Ground state of a quantum graph with one independent loop and six Dirichlet ends

The wires are AB, AC, AD, DE, DF, DG, FI, GH, HI, EO, EO, FO, GO, HO, IO of length 1. On each, the Hamiltonian is −d²/dx². At an end marked O, ψ = 0. At the vertices A to I, ψ is continuous and its outgoing slopes add up to zero. Bound the lowest level λ₁.

Bounds are rounded outwards (lower ones down, upper ones up), and the tabulated energies are rounded up. Gaps come from the printed bounds.

The total length is 15, and cutting AB, AC or AD would isolate a part from O, so rearrangement onto an interval with one free end gives λ₁ ≥ π²/900 ≥ 0.0109.

The torsion function w solves −w″ = 1. Its vertex values, named after the vertices, obey Σ(own − neighbour's)/ℓ = Σℓ/2, summed over a vertex's wires, of lengths ℓ:

6A − 2B − 2C − 2D = 3
−2A + 2B = 1
−2A + 2C = 1
−A + 4D − E − F − G = 2
−2D + 6E = 3
−2D + 6F − 2I = 3
−2D + 6G − 2H = 3
−2G + 6H − 2I = 3
−2F − 2H + 6I = 3

So (A, B, C, D, E, F, G, H, I) = (86, 93, 93, 51, 24, 33, 33, 27, 27)/14.

wire | ℓ | w, with x from the first end | maximum | ∫w | ∫w²
AB | 1 | 43/7 + x − x²/2 | 93/14 at B | 136/21 | 41.96
AC | 1 | 43/7 + x − x²/2 | 93/14 at C | 136/21 | 41.96
AD | 1 | 43/7 − 2x − x²/2 | 43/7 at A | 209/42 | 25.28
DE | 1 | 51/14 − 10x/7 − x²/2 | 51/14 at D | 58/21 | 7.94
DF | 1 | 51/14 − 11x/14 − x²/2 | 51/14 at D | 37/12 | 9.65
DG | 1 | 51/14 − 11x/14 − x²/2 | 51/14 at D | 37/12 | 9.65
FI | 1 | 33/14 + x/14 − x²/2 | 2.360 at x = 1/14 | 2.226 | 4.97
GH | 1 | 33/14 + x/14 − x²/2 | 2.360 at x = 1/14 | 2.226 | 4.97
HI | 1 | 27/14 + x/2 − x²/2 | 2.054 at x = 1/2 | 2.012 | 4.05
EO | 1 | 12/7 − 17x/14 − x²/2 | 12/7 at E | 0.940 | 1.13
EO | 1 | 12/7 − 17x/14 − x²/2 | 12/7 at E | 0.940 | 1.13
FO | 1 | 33/14 − 13x/7 − x²/2 | 33/14 at F | 53/42 | 2.06
GO | 1 | 33/14 − 13x/7 − x²/2 | 33/14 at G | 53/42 | 2.06
HO | 1 | 27/14 − 10x/7 − x²/2 | 27/14 at H | 22/21 | 1.41
IO | 1 | 27/14 − 10x/7 − x²/2 | 27/14 at I | 22/21 | 1.41

For a positive function, the least value of −w″/w is a lower bound (Barta), so λ₁ ≥ 1/max w ≥ 0.1505. As a trial state, w gives λ₁ ≤ ∫w/∫w² ≈ 39.82/159.6, at most 0.2495.

Grounding one more vertex (ψ = 0 there) gives a lowest level of at most λ₂. The new torsion function peaks at 13/8 for A, 2.620 for B, 2.620 for C, 3 for D, 129/22 for E, 89/16 for F, 89/16 for G, 291/47 for H and 291/47 for I. With A grounded it has B = 1/2, C = 1/2, D = 3/2, E = 1, F = 3/2, G = 3/2, H = 3/2, I = 3/2 and peaks on DF, on DG, on FI, on GH and on HI, so Barta gives λ₂ ≥ 0.615.

With more digits, the energy of w is 39.821/159.63 ≈ 0.24946, and its variance is 15/159.63 − 0.24946² ≈ 0.03174. Temple's bound is 0.24946 − 0.03174/(0.615 − 0.24946), so λ₁ ≥ 0.1626, above Barta's 0.1505. Each further step solves −v″ = w and replaces w by v. The table gives its energy and variance, and Temple's bound both with λ₂ ≥ 0.615 and with λ₂ ≥ 0.801, which an exact count of levels proves.

step | upper | variance | lower, with 0.615 | with 0.801 | smaller gap/upper | time so far
1 | 0.2495 | 0.03174 | 0.1626 | 0.1919 | 23% | <1 ms
2 | 0.21812 | 0.00144 | 0.2144 | 0.2156 | 1.2% | 2 ms
3 | 0.2158584 | 0.0001032 | 0.21559 | 0.21568 | 0.083% | 3 ms
4 | 0.2156951 | 7.5×10⁻⁶ | 0.215676 | 0.215682 | 0.0061% | 6 ms